Stability against breakup of a trion on a neutral donor with hole mass 3 and electron mass 1 in a plane

Five point charges move in a continuous plane, with H = Σ pᵢ²/2mᵢ + Σᵢ<ⱼ qᵢqⱼ/rᵢⱼ and ħ = 1. Particles 1 to 5 have charges +1, +1, −1, −1, −1 and masses ∞, 3, 1, 1, 1. E is the bottom of the spectrum. No exclusion principle is imposed, as if identical particles were bosons or all had different internal states. Labels such as 13 name groups of particles. Is there a bound state, and by how much?

All bounds are rounded outwards (lower ones down, upper ones up). Percentages come from the printed numbers and, except the first trial function's, are rounded down.

By the HVZ theorem the continuum starts at the lowest breakup into two fragments. A trial energy proves binding only against lower bounds on those. A fragment with no attraction counts as 0, and a pair with attraction −g/r and ν = 1/mᵢ + 1/mⱼ has −2g²/ν. Triples are bounded below by a verified local energy (Barta) or by their pairs, and quadruples by a splitting into triples. Upper bounds come from Gaussians or from their own breakups. Rounded outwards:
13, 14, 15: g = 1, ν = 1, energy −2
23, 24, 25: g = 1, ν = 4/3, energy −1.5
123, 124, 125: [−2.1627, −2.1407], at least 7.0% below its pair 13
134, 135, 145: [−2.2576, −2.2402], at least 12% below its pair 13
234, 235, 245: [−1.6876, −1.6706], at least 11% below its pair 23
1234, 1235, 1245: [−5.1285, −4.0107]
1345: [−3.0067, −2.2402]
2345: [−2.2560, −1.6706]

The breakups, up to symmetry, are:
fragments | their charges | energy
1234 + 5 | 0, −1 | [−5.1285, −4.0107]
134 + 25 | −1, 0 | [−3.7576, −3.7402]
234 + 15 | −1, 0 | [−3.6876, −3.6706]
1345 + 2 | −2, +1 | [−3.0067, −2.2402]
123 + 45 | +1, −2 | [−2.1627, −2.1407]
2345 + 1 | −2, +1 | [−2.2560, −1.6706]
345 + 12 | −3, +2 | 0
The lowest is 1234 + 5.

A first trial function is exp(−Σ aᵢⱼrᵢⱼ²), with a₁₃ = a₁₄ = a₁₅ = 0.39, a₂₃ = a₂₄ = a₂₅ = 0.26 and the rest zero. Its kinetic energy is Σaν ≈ (3 × 0.39 × 1 + 3 × 0.26 × 4/3) ≈ 2.21. Each ⟨1/r⟩ is √(2π/Ω), where Ω is the pair's resistance in a network of conductances aᵢⱼ: Ω₁₂ = 2.137, Ω₁₃ = Ω₁₄ = Ω₁₅ = 1.880, Ω₂₃ = Ω₂₄ = Ω₂₅ = 2.308, Ω₃₄ = Ω₃₅ = Ω₄₅ = 3.077. The potential energy is 1.715 − 3 × 1.828 − 3 × 1.650 + 3 × 1.429 ≈ −4.43. The total, about −2.22, is 57% short of −5.1285.

Sums of such Gaussians, symmetrized and with every aᵢⱼ locally optimized as a random search adds terms, under a growing cap on their widths, give in ball arithmetic the upper bounds U. Margins are relative, and rounded down.
Gaussians | U | margin below −5.1285 | below −4.0107 (no proof) | seconds
1 | −3.26 | −36.5% | −18.8% | 0.04
4 | −4.03 | −21.5% | 0.481% | 0.2
12 | −4.42 | −13.9% | 10.2% | 1.0
35 | −4.4851 | −12.6% | 11.8% | 3.1
100 | −4.4989 | −12.3% | 12.1% | 9.2
300 | −4.5008 | −12.3% | 12.2% | 57

The best U is 0.49 below the fragments' own upper bound, but two upper bounds prove nothing. Binding stays unproved until 1234 + 5 can be shown to lie above −4.5008. A separate splitting of H into triples gives E ≥ −7.230, so the binding energy is at most 3.22.

In the last trial state (⟨1/r⟩ is rounded so as to raise the energy, and ⟨r⟩ is uncertified):
pairs | qᵢqⱼ | ⟨1/r⟩ | ⟨r⟩ | ⟨r⟩ of the pair alone
12 | +1 | 1.8034 | 0.747 | –
13, 14, 15 | −1 | 2.7005 | 0.793 | 0.500
23, 24, 25 | −1 | 2.2634 | 0.884 | 0.667
34, 35, 45 | +1 | 1.3623 | 1.19 | –